The magnetization curve of the spin-(1, 1, 3/2) Heisenberg period-three chain

Each cell n ∈ ℤ has spins aₙ, bₙ and cₙ of lengths 1, 1 and 3/2 (ħ = 1), and

H = H₀ − h Sᶻ_total, with H₀ = Σₙ [aₙ·bₙ + 0.5 bₙ·cₙ + 0.75 cₙ·aₙ₊₁].

Bound M, the ground state's Sᶻ per cell, for h ≥ 0.

Bounds on energies, M and h are rounded outwards (lower ones down, upper ones up). Widths come from the printed bounds.

Let e(h) be the ground-state energy per cell. At h = 2.1, the translates of

K = 0.25 a₁·b₁ + 0.75 a₂·b₂ + 0.5 b₁·c₁ + 0.75 c₁·a₂ − 0.25 aᶻ₁ − 1.85 aᶻ₂ − 1.25 bᶻ₁ − 0.85 bᶻ₂ − 2.1 cᶻ₁

add up to H. The lowest sectors of K begin at −5.890 for total Sᶻ = 3/2 (49 states), −5.9792 for 5/2 (31), −5.891 for 7/2 (15) and −5.521 for 9/2 (5). So e(2.1) ≥ −5.980.

Below, L ≤ e comes in the same way from clusters of up to seven spins, with optimized weights. These are separate certificates, which are not printed, and L(2.1) = −5.908 improves on the bound from K. A matrix-product state with ⟨H₀⟩ ≤ ε and magnetization m (both rounded safely) gives e ≤ U = ε − hm, rounded up. Reversing all spins shows that M ≥ 0 for h > 0. A ground state at h is a trial state at h′, so (h′ − h)M ≤ U(h) − L(h′), and the best h′ on each side gives the last column. A cluster certificate proves M = 3.5 for h > 3.494.

h | ε | m | U | L | proved M
0 | −3.8331 | 0 | −3.8331 | −3.876 | within ±0.28
0.3 | −3.7933 | 0.2261 | −3.8611 | −3.915 | 0 to 0.60
0.6 | −3.6446 | 0.5586 | −3.9797 | −4.039 | 0.21 to 0.93
0.9 | −3.3873 | 0.9025 | −4.1995 | −4.258 | 0.53 to 1.24
1.2 | −3.0622 | 1.213 | −4.5178 | −4.57 | 0.86 to 1.49
1.5 | −2.6789 | 1.5 | −4.9289 | −4.962 | 1.19 to 1.63
1.8 | −2.6789 | 1.5 | −5.3789 | −5.416 | 1.38 to 1.77
2.1 | −2.0692 | 1.8098 | −5.8697 | −5.908 | 1.51 to 2.11
2.4 | −1.2976 | 2.1523 | −6.4631 | −6.5 | 1.85 to 2.42
2.7 | −0.4221 | 2.5 | −7.1721 | −7.189 | 2.24 to 2.57
3 | −0.4221 | 2.5 | −7.9221 | −7.943 | 2.44 to 2.80
3.3 | 1.0568 | 2.9692 | −8.7415 | −8.76 | 2.66 to 3.28
3.6 | 2.875 | 3.5 | −9.725 | −9.725 | 3.5

The trial states stay at m ≈ 3/2 (3/7 of saturation) from h = 1.5 to 1.8, but with U − L up to 0.0371 there, M is held only loosely. The trial state at h = 1.5 has, averaged over n, ⟨aᶻₙ⟩ = −0.156, ⟨bᶻₙ⟩ = 0.509, ⟨cᶻₙ⟩ = 1.147, ⟨aₙ·bₙ⟩ = −1.490, ⟨bₙ·cₙ⟩ = −0.045 and ⟨cₙ·aₙ₊₁⟩ = −1.555.

The trial states stay at m ≈ 5/2 (5/7 of saturation) from h = 2.7 to 3, but with U − L up to 0.0209 there, M is held only loosely. The trial state at h = 2.7 has, averaged over n, ⟨aᶻₙ⟩ = 0.453, ⟨bᶻₙ⟩ = 0.701, ⟨cᶻₙ⟩ = 1.346, ⟨aₙ·bₙ⟩ = −0.625, ⟨bₙ·cₙ⟩ = 0.591 and ⟨cₙ·aₙ₊₁⟩ = −0.123.

At h = 1.8, the rows 1.5 and 2.1 give (−4.962 + 5.3789)/0.3 ≤ M ≤ (−5.3789 + 5.908)/0.3. That interval depends on the cluster (a run of sites in the order a₁, b₁, c₁, a₂, …) as follows.

best of up to three clusters of each length, by the sum of both L | L(1.5) | L(2.1) | M(1.8) | width, as a part of saturation | time
c₁…c₂ | −5.055 | −6.055 | 1.07 to 2.26 | 34% | 0.05 s
b₁…c₂ | −5.023 | −5.96 | 1.18 to 1.94 | 22% | 0.2 s
c₁…b₃ | −4.99 | −5.913 | 1.29 to 1.79 | 14% | 0.6 s
first table (up to 7 spins) | −4.962 | −5.908 | 1.38 to 1.77 | 11% | 2 s

The rounded table can't prove an exactly flat plateau, but it limits how wide one can be. A state of magnetization M has ⟨H₀⟩ ≥ L + hM for every row of the first table. To be a ground state it must lie at or below every trial energy, which is possible only between the fields listed here for chosen values of M.

M | ⟨H₀⟩ ≥ | lowest h | highest h
1/2 | −3.739 | (−3.739 + 3.7933)/(0.5 − 0.2261) ≥ 0.19 | (−3.3873 + 3.739)/(0.9025 − 0.5) ≤ 0.88
3/2 | −2.712 | (−2.712 + 3.0622)/(1.5 − 1.213) ≥ 1.22 | (−2.0692 + 2.712)/(1.8098 − 1.5) ≤ 2.08
5/2 | −0.439 | (−0.439 + 1.2976)/(2.5 − 2.1523) ≥ 2.46 | (1.0568 + 0.439)/(2.9692 − 2.5) ≤ 3.19